Lower bounds from smaller clusters, for α p K⁻ K⁻ K⁻

Five point charges move in continuous three-dimensional space, with H = Σ pᵢ²/2mᵢ + Σᵢ<ⱼ qᵢqⱼ/rᵢⱼ and ħ = 1. Particles 1 to 5 are α, p, K⁻, K⁻, K⁻, with charges +2, +1, −1, −1, −1 and masses 35.28, 8.88, 4.672, 4.672, 4.672 in muon masses, so that energies are in muonic hartree. Only Coulomb forces act, and nothing decays. E is the bottom of the spectrum, at zero total momentum. No exclusion principle is imposed, as if identical particles were bosons or all had different internal states. Labels such as 13 name groups of particles. Bound E by splitting H.

Bounds are rounded outwards (lower ones down, upper ones up), with each ν in the sums over pairs rounded down. Gaps, and percentages of them, come from the printed numbers.

If H is split into pieces, E is at least the sum of their ground energies. An attraction −g/r with kinetic energy νk²/2, where the momentum k is conjugate to the separation, has the ground energy −g²/(2ν). An isolated pair has ν = 1/mᵢ + 1/mⱼ:
attracting pairs | g | ν | energy alone
13, 14, 15 | 2 | 1/35.28 + 1/4.672 | −8.251
23, 24, 25 | 1 | 1/8.88 + 1/4.672 | −1.531

Drop the repulsions (12, 34, 35, 45) and divide each particle's kinetic energy equally among its attractions. Rounded down, the pairs get ν₁₃ = ν₁₄ = ν₁₅ = 0.1164; ν₂₃ = ν₂₄ = ν₂₅ = 0.1445, so E ≥ −½[3 × 4/0.1164 + 3 × 1/0.1445] ≥ −61.928. Better, particle 1 gives 1/3 to 13, 1/3 to 14 and 1/3 to 15; 2 gives 1/3 to 23, 1/3 to 24 and 1/3 to 25; 3 gives 0.77 to 13 and 0.23 to 23; 4 gives 0.77 to 14 and 0.23 to 24; 5 gives 0.77 to 15 and 0.23 to 25. Then ν₁₃ = ν₁₄ = ν₁₅ = 0.1742; ν₂₃ = ν₂₄ = ν₂₅ = 0.08676, and E ≥ −½[3 × 4/0.1742 + 3 × 1/0.08676] ≥ −51.733.

At zero total momentum p₁ can be eliminated, and any combination Σcₙpₙ with cⱼ − cᵢ = 1 (and c₁ = 0) is conjugate to the separation of i and j. A semidefinite program picks
k₁₃ = 0.211p₂ + p₃ + 0.085p₄ + 0.085p₅, ν₁₃ = 0.207
k₁₄ = 0.211p₂ + 0.085p₃ + p₄ + 0.085p₅, ν₁₄ = 0.207
k₁₅ = 0.211p₂ + 0.085p₃ + 0.085p₄ + p₅, ν₁₅ = 0.207
k₂₃ = −0.529p₂ + 0.471p₃ − 0.075p₄ − 0.075p₅, ν₂₃ = 0.1345
k₂₄ = −0.529p₂ − 0.075p₃ + 0.471p₄ − 0.075p₅, ν₂₄ = 0.1345
k₂₅ = −0.529p₂ − 0.075p₃ − 0.075p₄ + 0.471p₅, ν₂₅ = 0.1345
To three decimals, Σνk² is 0.141p₂² + 0.241p₃² + 0.241p₄² + 0.241p₅² + 0.057p₂·p₃ + 0.057p₂·p₄ + 0.057p₂·p₅ + 0.056p₃·p₄ + 0.056p₃·p₅ + 0.056p₄·p₅, and twice the kinetic energy is 0.141p₂² + 0.242p₃² + 0.242p₄² + 0.242p₅² + 0.057p₂·p₃ + 0.057p₂·p₄ + 0.057p₂·p₅ + 0.057p₃·p₄ + 0.057p₃·p₅ + 0.057p₄·p₅. Unrounded, the latter minus the former is positive semidefinite. So E ≥ −½[3 × 4/0.207 + 3 × 1/0.1345] ≥ −40.138.

A triple can also keep part of a repulsion. Each takes a positive part of the kinetic form, which fixes its three ν (rounded here, with their shares of the isolated values; the rest of each is spent in triples that lack that pair). Its energy is at least inf (hφ)/φ for its Hamiltonian h and any φ > 0 (Barta). Here log φ is a polynomial of 255 terms in compactified distances, and Bernstein expansions verify the infimum. With optimized shares:
134 (and likewise 135, 145): potential −0.76/r₁₃ − 0.76/r₁₄ + 0.82/r₃₄, with ν₁₃ = 0.08431 (35%), ν₁₄ = 0.08431 (35%), ν₃₄ = 0.09846 (23%). Its pair 13 alone would have −3.425, and the triple is above −3.4693.
234 (and likewise 235, 245): potential −0.15/r₂₃ − 0.15/r₂₄ + 0.18/r₃₄, with ν₂₃ = 0.03071 (9.4%), ν₂₄ = 0.03071 (9.4%), ν₃₄ = 0.00049 (0.11%). Its pair 23 alone would have −0.3663, and the triple is above −0.3694.
123 (and likewise 124, 125): potential −0.48/r₁₃ − 0.7/r₂₃ + (2/3)/r₁₂, with ν₁₃ = 0.07060 (29%), ν₂₃ = 0.13564 (42%), ν₁₂ = 0.01326 (9.4%). Its pair 23 alone would have −1.806, and the triple is above −1.8207.
So E ≥ −3 × 3.4693 − 3 × 0.3694 − 3 × 1.8207 ≥ −16.979.

From above, 300 correlated Gaussians give E ≤ −14.226, in ball arithmetic. Relative to that energy:
pieces | E ≥ | gap | seconds
pairs, equal shares | −61.928 | 335% | –
pairs, tuned shares | −51.733 | 264% | –
pairs, mixed momenta | −40.138 | 182% | 0.02
triples | −16.979 | 19% | 58
Thus −16.979 ≤ E ≤ −14.226, from the row for triples. Triples close 89% of the gap that pairs leave.

The rest is uncertified. The triples' own trial energies add up to −16.810, so up to about 6.1% of their gap comes from bounding them, and the rest from the splitting. With the repulsions dropped, the best triples would give about −38.7. In the Gaussian state the repulsion is 4.78 (12) and 9.42 (34, 35, 45), or 55% of the pairs' gap of 25.912. Each triple's mean in that state exceeds its bound. The last column is the loss, relative to |E|, of the best splitting without that triple and its copies.
triple | mean | excess, over all copies | loss without it
134 (×3) | −3.1546 | 0.9441 | 64%
234 (×3) | −0.0348 | 1.0038 | 7.8%
123 (×3) | −1.5526 | 0.8043 | 53%

The relaxations' optimal ⟨1/r⟩, beside the Gaussian state's:
pairs | coupling | pairs' optimum | triples' optimum | Gaussians
12 | +2 | dropped | 2.1 | 2.39
13, 14, 15 | −2 | 9.66 | 5.4 | 5.79
23, 24, 25 | −1 | 7.43 | 3.4 | 2.63
34, 35, 45 | +1 | dropped | 1.7 | 3.14